Proving the ground-state spin of a seven-site cluster with 15 bonds as a site energy varies

The seven sites have one orbital each, and the 15 bonds are 1–2–3–4–5, 6–7, 1–4, 1–6, 1–7, 2–5, 2–6, 2–7, 3–6, 3–7, 4–6 and 4–7. The Hamiltonian is H = −t Σ hᵢⱼ + U Σ nᵢ↑nᵢ↓, where hᵢⱼ = Σσ (c†ᵢσ cⱼσ + h.c.) hops along a bond. Here t = 1 and U = 4, so energies are in units of t.

Let H(λ) be this Hamiltonian with the energy of sites 6 and 7 raised by λ. E(S) is the finite model's lowest energy with six electrons and total spin S. Which spin is lowest at each point of 1 ≤ λ ≤ 4?

Lower bounds are rounded down, intervals where the spin is proved are rounded inwards, and those that contain a crossing outwards. Percentages come from the printed intervals.

Values on a grid prove nothing in between, but each E is a minimum of functions linear in λ, and so is concave. It therefore lies above the chord through any two lower bounds, between their points, and below the straight line ⟨H(λ)⟩ of any one trial state, whose slope is that state's occupation of the shifted sites. The lower bounds below come from verified Cholesky factorizations (the numbers of multiplets are 490 for S = 0 and 588 for S = 1; 1.3 s in all), and the lines from the lowest state at each point, rounded upwards.

λ | E(0) ≥ | line above E(0) | E(1) ≥ | line above E(1) | other spins ≥
1 | −5.3022 | −6.3966 + 1.0946λ | −5.2348 | −6.2819 + 1.0472λ | −4.4440
1.6 | −4.6783 | −6.2563 + 0.9864λ | −4.6435 | −6.1273 + 0.9275λ | −3.7198
2 | −4.2976 | −6.1316 + 0.9171λ | −4.2867 | −6.0017 + 0.8576λ | −3.3205
2.2 | −4.1176 | −6.0598 + 0.8829λ | −4.1185 | −5.9328 + 0.8248λ | −3.1435
2.5 | −3.8604 | −5.9404 + 0.8321λ | −3.8782 | −5.8223 + 0.7777λ | −2.8989
3 | −3.4653 | −5.712 + 0.749λ | −3.5080 | −5.6201 + 0.7041λ | −2.5328
4 | −2.7955 | −5.171 + 0.594λ | −2.8714 | −5.1612 + 0.5725λ | −1.9137

The lines above E(1) from λ = 3 and 4 meet at λ ≈ 3.48708, at a height of −3.1648. The nearest rival chord, under E(0), is at −3.1391 there and clears both ends too, so S = 1 on that whole interval. Between λ = 2 and 2.2, the chord under E(1) minus the line −6.1316 + 0.9171λ above E(0) goes from 0.0107 to −0.00452, which gives S = 0 from 2 up to 2.140. Between λ = 2.5 and 2.2, the chord under E(0) minus the line −5.8223 + 0.7777λ above E(1) goes from 0.01765 to −0.00624, which gives S = 1 from 2.5 down to 2.279. The points were chosen one at a time, each near the middle of a long stretch that was still open. Using every interval's chords and the lines from its two ends, they decide this much:

point added | proved | share of the range left open
1 and 4 | S = 0 on (1, 1.21); S = 1 on (3.72, 4) | 84%
2 | S = 0 on (1, 1.45) and (1.66, 2.05); S = 1 on (3.58, 4) | 58%
3 | S = 0 on (1, 1.45) and (1.66, 2.07); S = 1 on (2.67, 4) | 27%
2.5 | S = 0 on (1, 1.45) and (1.66, 2.1); S = 1 on (2.32, 4) | 14%
2.2 | S = 0 on (1, 1.45) and (1.66, 2.17); S = 1 on (2.2, 4) | 8.0%
1.6 | S = 0 on (1, 2.174); S = 1 on (2.192, 4) | 0.60%

The singlet and the triplet cross somewhere in 2.174 ≤ λ ≤ 2.192. At λ = 2.2 their lines' slopes are 0.8829 and 0.8248, so raising λ favours the triplet.